Anticommutation bounds for the Γ model on an 11-site fragment of the kagome lattice

With Pauli matrices X, Y, Z on 11 sites, H is the sum of
YᵢZⱼ + ZᵢYⱼ on i–j = 1–2, 3–4, 6–7, 8–9, 10–11
XᵢZⱼ + ZᵢXⱼ on i–j = 2–4, 5–8, 9–10
XᵢYⱼ + YᵢXⱼ on i–j = 2–3, 4–7, 5–6, 8–10
Bound its lowest eigenvalue E₀.

Bounds, including those on the stars' eigenvalues, are rounded outwards (lower ones down, upper ones up). Percentages come from the printed bounds.

The 24 terms alone give E₀ ≥ −24×1 = −24. If strings P anticommute in pairs, (Σ cP)² = Σ c². Split H into such groups, and add up their minima:
  Y₁Z₂ + Y₂X₃ ≥ −√2
  Z₁Y₂ + Z₂X₄ + X₂Y₃ ≥ −√3
  Y₃Z₄ + Y₄X₇ ≥ −√2
  Z₃Y₄ + X₂Z₄ + X₄Y₇ ≥ −√3
  Y₆Z₇ + Y₅X₆ ≥ −√2
  Z₆Y₇ + X₅Y₆ ≥ −√2
  Y₈Z₉ + X₅Z₈ + X₈Y₁₀ ≥ −√3
  Z₈Y₉ + Z₅X₈ + Y₈X₁₀ ≥ −√3
  Y₁₀Z₁₁ + X₉Z₁₀ ≥ −√2
  Z₁₀Y₁₁ + Z₉X₁₀ ≥ −√2
So E₀ ≥ −6×√2 − 4×√3 ≥ −15.414.

Halving some terms between two groups does better:
  Y₁Z₂ + 0.5X₂Z₄ + Y₂X₃ ≥ −1.5
  Z₁Y₂ + 0.5Z₂X₄ + X₂Y₃ ≥ −1.5
  Y₃Z₄ + 0.5Z₂X₄ + Y₄X₇ ≥ −1.5
  Z₃Y₄ + 0.5X₂Z₄ + X₄Y₇ ≥ −1.5
  Y₆Z₇ + Y₅X₆ ≥ −√2
  Z₆Y₇ + X₅Y₆ ≥ −√2
  Y₈Z₉ + X₅Z₈ + 0.5X₈Y₁₀ ≥ −1.5
  Z₈Y₉ + Z₅X₈ + 0.5Y₈X₁₀ ≥ −1.5
  Y₁₀Z₁₁ + X₉Z₁₀ + 0.5Y₈X₁₀ ≥ −1.5
  Z₁₀Y₁₁ + Z₉X₁₀ + 0.5X₈Y₁₀ ≥ −1.5
So E₀ ≥ −8×1.5 − 2×√2 ≥ −14.829.

Or split H into stars, each with half of each of one site's bonds. Their lowest eigenvalues are at least −1 for {1,11}, −1.708 for {2,4,8,10} and −1.367 for {3,5,6,7,9}, so E₀ ≥ −15.667.

From above, take a stabilizer state with Y₁Z₂ = Z₁Y₂ = Y₃Z₄ = Z₃Y₄ = Y₆Z₇ = Z₆Y₇ = Z₁₀Y₁₁ = X₅Z₈ = Z₅X₈ = X₉Z₁₀ = −1. The other 14 terms average 0, as each anticommutes with one of these (Y₈Z₉ with X₅Z₈, Z₈Y₉ with Z₅X₈, Y₁₀Z₁₁ with X₉Z₁₀, X₂Z₄ with Y₁Z₂, Z₂X₄ with Z₁Y₂, Z₉X₁₀ with Z₁₀Y₁₁, X₂Y₃ with Y₁Z₂, Y₂X₃ with Y₁Z₂, …). So E₀ ≤ −10×1 = −10.

A Lanczos vector on 2048 states certifies E₀ ≤ −12.74201. Relative to that upper bound, the groups are 16% off, the stars 23% and the stabilizer state 22%. A moment bound minimizes ⟨H⟩ requiring only ⟨O†O⟩ ≥ 0, for O in the span of 1 and:
  the 33 single Paulis (495 moments after symmetry, 0.1 s): E₀ ≥ −21.001, 65% off
  the 24 terms, knowing only which anticommute (Lovász): E₀ ≥ −14.829, 16% off
  the terms, with their true products (243 moments): E₀ ≥ −14.217, 12% off
  + all strings on a site or bond (4464 moments, 18 s): E₀ ≥ −13.111, 2.9% off

Uncertified means of each type of term:
term | Lovász | last relaxation | a ground state
YZ | −0.675 | −0.663 | −0.673
ZY | −0.675 | −0.741 | −0.745
XZ | −0.556 | −0.442 | −0.403
ZX | −0.556 | −0.375 | −0.345
XY | −0.594 | −0.475 | −0.449
YX | −0.594 | −0.435 | −0.403